Electrons at fillings 1/5, 2/5 and 3/5 of graphene's N = 2 Landau level, with softened Coulomb repulsion

Spin-polarized electrons on the infinite plane are confined to graphene's N = 2 Landau level, with ν particles per flux quantum. Lengths are in magnetic lengths ℓ, and energies in e²/ℓ. The Coulomb law is softened over a length 2. The pair potential is v(r) = 1/√(r² + 4), with transform v̂(k) = 2π exp(−2k)/k. The level's form factor is F = 1 − (3/4)x + (1/16)x², with x = k². We bound ε, the least interaction energy per particle less the uniform mean field, in this projected model.

Bounds are rounded outwards: lower ones and their terms down, and upper ones (the trial states' energies) up. Gaps and percentages come from the printed numbers.

The guiding centres Rⱼ have a structure factor s = ⟨|Σⱼ exp(ik·Rⱼ)|²⟩/N ≥ 0, averaged over angles and without the mean density's peak. Write x = k² and [f] = ∫s f exp(−x/2) dx. A particle has on average aₘ = 2ν − 2(−1)ᵐ + [Lₘ] ≥ 0 partners of relative angular momentum m, with Laguerre's Lₘ(x). The statistics make aₘ = 0 for even m. Pairs of holes can't be negative in number either, so aₘ ≥ 8 − 4/ν for odd m. With U = (1 − (3/4)x + (1/16)x²)² v̂/(4π), ε = ε₀ + [U]/2, where ε₀ = −½∫U exp(−x/2) dx = −0.16085, rounded down. Since s ≥ 0, any W ≤ U has [W] ≤ [U]. A certificate is a W whose moment the constraints bound from below. Interval arithmetic proves each inequality for all x > 0.

Those are the pair constraints. For three-fermion operators O, ⟨O†O + OO†⟩ ≥ 0 gives matrix conditions on the same unknowns. T2 is for a pair with odd m and a hole with angular momentum j about it, up to some m + j. Its diagonal is aₘ/4 + [ψ] ≥ 1, where ψ = 2(i!/(i + l)!) xˡ Lᵢ⁽ˡ⁾(x)² exp(−x/2), i = min(m, j) and l = |m − j|. T1 is for three particles, up to some total angular momentum, and starts with 3a₁ + a₃ ≥ 16 − 16/(3ν).

ν = 1/5.
W = 0.005269L₀ + 0.002953L₁ + 0.002559L₂ + 0.002031L₃ + 0.001284L₄ + 0.000657L₅ + 0.00025L₆ + 0.000062L₇ = 0.015065 − 0.024519x + 0.027978x²/2 − 0.020907x³/6 + 0.010489x⁴/24 − 0.003459x⁵/120 + 0.000684x⁶/720 − 0.000062x⁷/5040 ≤ U

x | 0.5 | 1 | 1.5 | 2 | 5.1 | 7 | 11.5 | 15
U | 0.07055 | 0.00661 | 0.00001 | 0.00131 | 0.00348 | 0.00134 | 0.00007 | 0.00081
W | 0.00589 | 0.00146 | 0.00001 | 0.00024 | 0.00348 | 0.00022 | −0.00002 | −0.00988

So [W] = 0.007318 − 0.03013ν + 0.002953a₁ + 0.002031a₃ + 0.000657a₅ + 0.000062a₇, and ε ≥ −0.16085 + 0.00064 = −0.16021.

ν = 2/5. No short certificate was found that gains much.

ν = 3/5. No short certificate was found that gains much.

Upper bounds come from Hartree–Fock states. Uniform occupation gives νε₀, and each density wave adds its direct energy less its exchange.

State | ν = 1/5 | ν = 2/5 | ν = 3/5
uniform occupation | −0.0321 | −0.0643 | −0.0965
stripes | −0.1383 (period 6.4) | −0.1487 (period 5.8) | −0.1527 (period 5.8)
triangular Wigner crystal | −0.1522 | −0.1519 | −0.1549 (of holes)
triangular crystal of 2-particle bubbles | −0.1431 | −0.1531 | −0.1557 (of holes)
triangular crystal of 3-particle bubbles | −0.1205 | −0.1514 | −0.1546 (of holes)
triangular crystal of 4-particle bubbles | – | −0.1461 | −0.1510 (of holes)

Optimized lower bounds follow, first from the pair constraints up to a given m, and last with one group of them left out.

Constraints | ν = 1/5 | ν = 2/5 | ν = 3/5 | Time
s ≥ 0 alone | −0.1609 | −0.1609 | −0.1609 | –
m ≤ 1 | −0.1609 | −0.1609 | −0.1609 | 0.1 s
m ≤ 3 | −0.1608 | −0.1609 | −0.1609 | 0.1 s
m ≤ 5 | −0.1604 | −0.1608 | −0.1608 | 0.1 s
m ≤ 7 | −0.1603 | −0.1608 | −0.1608 | 0.1 s
m ≤ 11 | −0.1602 | −0.1608 | −0.1608 | 0.3 s
m ≤ 15 | −0.1602 | −0.1608 | −0.1608 | 0.2 s
m ≤ 19 | −0.1602 | −0.1608 | −0.1608 | 0.2 s
pairs and T1 to 15 | −0.1602 | −0.1607 | −0.1607 | 0.3 s
pairs and T2 to 4 | −0.1602 | −0.1607 | −0.1608 | 0.2 s
pairs and T2 to 10 | −0.1600 | −0.1605 | −0.1606 | 0.6 s
pairs and T1 to 15 and T2 to 16 | −0.1598 | −0.1601 | −0.1604 | 2.7 s
m ≤ 19 without the statistics' zeros | −0.1602 | −0.1608 | −0.1608 | –
m ≤ 19 without aₘ ≥ 0 | −0.1609 | −0.1609 | −0.1608 | –
m ≤ 19 without hole pairs | – | – | −0.1609 | –

With gaps relative to the best trial state's gain over uniform occupation:
At ν = 1/5, −0.1598 ≤ ε ≤ −0.1522 (6.3%); T1 and T2 close 5.0% of the gap that pairs leave.
At ν = 2/5, −0.1601 ≤ ε ≤ −0.1531 (7.9%); T1 and T2 close 9.1% of the gap that pairs leave.
At ν = 3/5, −0.1604 ≤ ε ≤ −0.1557 (7.9%); T1 and T2 close 7.8% of the gap that pairs leave.

The first amplitudes at the relaxations' optima are uncertified, and 0 means under 0.0005. They're left out for ν = 2/5 and ν = 3/5.

m | 1 | 3 | 5 | 7
pseudopotential Vₘ | 0.276 | 0.233 | 0.201 | 0.177
ν = 1/5: aₘ with pair constraints | 0 | 0 | 0 | 0.83
with T1 and T2 | 0 | 0 | 0.41 | 0.93
in the best trial state | 0.01 | 0.17 | 0.71 | 1.38